Building Bazley's bound for ¹Σ⁺, ³Σ⁺ and ³Π in BeLiHe⁷⁺ (line with spacings R and 3R/2, R = 0.8 bohr)

Two electrons move in the continuum around fixed nuclei: He, Be and Li lie on a line in that order, with spacings R and 3R/2, where R = 0.8. In atomic units Ĥ = h₁ + h₂ + 1/r₁₂, with h = −∇²/2 − 2/r_He − 4/r_Be − 3/r_Li. Energies omit the nuclear repulsion, 8/0.8 + 12/1.2 + 6/2 = 23. The point group is C∞v, of whose rotations about the z axis only multiples of 45° are used to sort the states. In each of the sectors ¹Σ⁺ (totally symmetric), ³Σ⁺ and ³Π (transforming like x), the levels are E₀ ≤ E₁ ≤ …, with each multiplet counted once. Which configurations carry the lower bound on E₀?

Bounds are rounded outwards (lower ones down, upper ones up). Gaps and percentages come from the printed numbers.

The states of h below −3.02 are counted by the eigenvalues above 1 of its Birman–Schwinger kernel. Expanding that in 1518 Sturmians, with a bound on the rest, shows that eigenvalue number 16 is at most 0.947, so there are only 15: 7×σ + 3×π + δ. Gaussian orbitals |i⟩ approximate those, and 3×σ + 2×π more, marked °, allow for correlation. Bounds on their residuals prove h ≥ Σ eᵢ|i⟩⟨i| − 3.02(1 − P), where P projects on all 22. These are the main ones used below, with their radius about the centre of charge, their mean inverse distance from each kind of centre (which shows where they sit) and their e:

orbital | √⟨r²⟩ | ⟨1/r_He⟩ | ⟨1/r_Be⟩ | ⟨1/r_Li⟩ | e
1σ | 0.499 | 1.31 | 3.96 | 0.84 | −13.042
2σ | 1.02 | 0.66 | 1.00 | 2.86 | −8.889
3σ | 1.13 | 2.32 | 1.47 | 0.78 | −7.114
1π | 1.03 | 0.91 | 1.27 | 0.78 | −5.880
4σ | 1.3 | 0.73 | 1.22 | 1.04 | −4.950
2π | 1.4 | 0.74 | 0.81 | 0.90 | −4.202
5σ | 1.7 | 0.64 | 0.77 | 0.94 | −3.954
6σ | 2.2 | 0.85 | 0.73 | 0.45 | −3.260
3π | 2.1 | 0.60 | 0.72 | 0.52 | −3.196
8σ° | 1.3 | 1.39 | 1.90 | 1.46 | −2.059
5π° | 1.4 | 0.88 | 1.81 | 0.72 | −1.284
9σ° | 1.4 | 2.15 | 1.39 | 0.88 | −1.248
10σ° | 1.5 | 1.64 | 2.87 | 0.64 | −0.616

Without repulsion a configuration has its bare energy, the sum of its e. A state with an electron outside P is only known to lie above −13.042 − 3.02 = −16.062, a ceiling on every bound from these orbitals. Bazley's projection restores part of the repulsion: by Cauchy–Schwarz, 1/r₁₂ is at least the operator that is (Q r₁₂ Q)⁻¹ on a set Q of configurations and 0 elsewhere, so that replacement lowers every level. A bound is set either by an eigenvalue of the matrix inside Q or by something left outside. Q starts from the lowest configuration. Each later step adds the lowest one outside if that holds the bound down, and otherwise the one that gains most at that step. The first few give a certificate: with their bare energies D on a diagonal and a rounded matrix M ≥ Q r₁₂ Q, completing squares in D + M⁻¹ − x leaves as many negative ones as there are eigenvalues below x. That is done with the exact M⁻¹ and shown rounded, without terms under 0.0005, and rounding M and x can leave it a little below the table's row for the same configurations. The conclusions use each table's last row, and not these short certificates.

¹Σ⁺ has 10·11/2 (σ⊗σ) + 5·6/2 (π⊗π) + 1·2/2 (δ⊗δ) = 71 configurations. From above, 256 correlated Gaussians give −23.7681, which leaves 2.3159 to recover from bare (1σ)².

added to Q | its bare energy | bound set by | E₀ ≥ | recovered
(1σ)² | −13.042 − 13.042 = −26.084 | Q's matrix | −24.279 | 77.9%
1σ 3σ | −13.042 − 7.114 = −20.156 | Q's matrix | −24.229 | 80.1%
1σ 4σ | −13.042 − 4.950 = −17.992 | Q's matrix | −24.193 | 81.7%
1σ 8σ° | −13.042 − 2.059 = −15.101 | Q's matrix | −24.167 | 82.8%
1σ 10σ° | −13.042 − 0.616 = −13.658 | Q's matrix | −24.137 | 84.1%
1σ 6σ | −13.042 − 3.260 = −16.302 | Q's matrix | −24.108 | 85.3%
1σ 2σ | −13.042 − 8.889 = −21.931 | Q's matrix | −24.087 | 86.2%
all 71 |  | Q's matrix | −23.982 | 90.8%

For the first three, with x = −24.199:

rows of M | rows of M⁻¹, to four decimals | diagonal of D + M⁻¹ − x
0.555  −0.132  −0.123 | 1.9039  0.2598  0.1819 | 0.0189
−0.132  0.949  0.026 | 0.2598  1.0898  0.0029 | 5.1328
−0.123  0.026  1.250 | 0.1819  0.0029  0.8178 | 7.0248

The quadratic form is about 7.025(v₃ + 0.026v₁)² + 5.133(v₂ + 0.051v₁)² + 0.0011v₁². Outside Q nothing is below 1σ 2σ at −21.931, so E₀ ≥ −24.199, against the table's −24.193.

³Σ⁺ has 10·9/2 (σ⊗σ) + 5·4/2 (π⊗π) = 55 configurations. From above, 256 correlated Gaussians give −21.0555, which leaves 0.8755 to recover from bare 1σ 2σ.

added to Q | its bare energy | bound set by | E₀ ≥ | recovered
1σ 2σ | −13.042 − 8.889 = −21.931 | Q's matrix | −21.135 | 90.9%
2σ 3σ | −8.889 − 7.114 = −16.003 | Q's matrix | −21.119 | 92.7%
1σ 5σ | −13.042 − 3.954 = −16.996 | Q's matrix | −21.106 | 94.2%
1σ 4σ | −13.042 − 4.950 = −17.992 | Q's matrix | −21.101 | 94.8%
1σ 3σ | −13.042 − 7.114 = −20.156 | Q's matrix | −21.098 | 95.1%
1σ 9σ° | −13.042 − 1.248 = −14.290 | Q's matrix | −21.096 | 95.4%
2σ 9σ° | −8.889 − 1.248 = −10.137 | Q's matrix | −21.094 | 95.6%
all 55 |  | Q's matrix | −21.075 | 97.8%

For the first three, with x = −21.108:

rows of M | rows of M⁻¹, to four decimals | diagonal of D + M⁻¹ − x
1.257  −0.222  −0.202 | 0.8275  0.0971  0.0921 | 0.0045
−0.222  1.859  0.034 | 0.0971  0.5495  0.0005 | 5.6545
−0.202  0.034  1.779 | 0.0921  0.0005  0.5726 | 4.6846

The quadratic form is about 5.655(v₂ + 0.017v₁)² + 4.685(v₃ + 0.020v₁)² + 0.0010v₁². Outside Q nothing is below 1σ 3σ at −20.156, so E₀ ≥ −21.108, against the table's −21.106.

³Π has 10·5 (σ⊗π) + 5·1 (π⊗δ) = 55 configurations. From above, 256 correlated Gaussians give −17.8692, which leaves 1.0528 to recover from bare 1σ 1π.

added to Q | its bare energy | bound set by | E₀ ≥ | recovered
1σ 1π | −13.042 − 5.880 = −18.922 | Q's matrix | −17.997 | 87.9%
1σ 3π | −13.042 − 3.196 = −16.238 | Q's matrix | −17.970 | 90.4%
1σ 5π° | −13.042 − 1.284 = −14.326 | Q's matrix | −17.948 | 92.5%
1π 4σ | −5.880 − 4.950 = −10.830 | Q's matrix | −17.941 | 93.2%
3σ 1π | −7.114 − 5.880 = −12.994 | Q's matrix | −17.936 | 93.7%
1σ 2π | −13.042 − 4.202 = −17.244 | Q's matrix | −17.932 | 94.0%
4σ 5π° | −4.950 − 1.284 = −6.234 | Q's matrix | −17.930 | 94.2%
all 55 |  | Q's matrix | −17.900 | 97.1%

For the first three, with x = −17.949:

rows of M | rows of M⁻¹, to four decimals | diagonal of D + M⁻¹ − x
1.081  −0.275  −0.133 | 0.9949  0.1858  0.1837 | 0.0219
−0.275  1.945  −0.478 | 0.1858  0.6044  0.2605 | 2.3154
−0.133  −0.478  1.204 | 0.1837  0.2605  0.9543 | 4.5773

The quadratic form is about 4.577(v₃ + 0.040v₁ + 0.057v₂)² + 2.301(v₂ + 0.076v₁)² + 0.0012v₁². Outside Q nothing is below 1σ 2π at −17.244, so E₀ ≥ −17.949, against the table's −17.948.

Taking out of the full Q every configuration with an orbital of one symmetry lowers the bounds by:

orbitals | ¹Σ⁺ | ³Σ⁺ | ³Π
σ | 2.102 (to bare (1σ)²) | 0.856 (to bare 1σ 2σ) | 1.022 (to bare 1σ 1π)
π | 0.049 | 0.004 | 1.022 (to bare 1σ 1π)
δ | 0.001 | unused | 0.004

The full bounds took 7.6 s. In the vector that attains each (uncertified), the slack comes from the projected repulsion and from replacing h by e. Those two parts reach from the unrounded bound up to that vector's own true energy, and so need not add up to the gap to the Gaussians' upper bound. That gap is also given relative to the ionization energy (the ion's ground energy, from a separate trial function, less this level's upper bound: −13.039 + 23.768 = 10.729 for ¹Σ⁺, −13.039 + 21.055 = 8.016 for ³Σ⁺, −13.039 + 17.869 = 4.830 for ³Π).

sector | leading weights | true − projected repulsion | ⟨h₁ + h₂⟩ − bare | gap
¹Σ⁺ | (1σ)² 0.987, 1σ 3σ 0.0046, 1σ 2σ 0.0036 | 2.2478 − 2.0188 = 0.2290 | 0.0103 | 0.2139 (2.0%)
³Σ⁺ | 1σ 2σ 0.996, 1σ 3σ 0.0018, 1σ 5σ 0.00062 | 0.8600 − 0.8429 = 0.0171 | 0.0039 | 0.0195 (0.24%)
³Π | 1σ 1π 0.987, 1σ 3π 0.0067, 1σ 2π 0.0033 | 1.0133 − 0.9858 = 0.0275 | 0.0081 | 0.0308 (0.64%)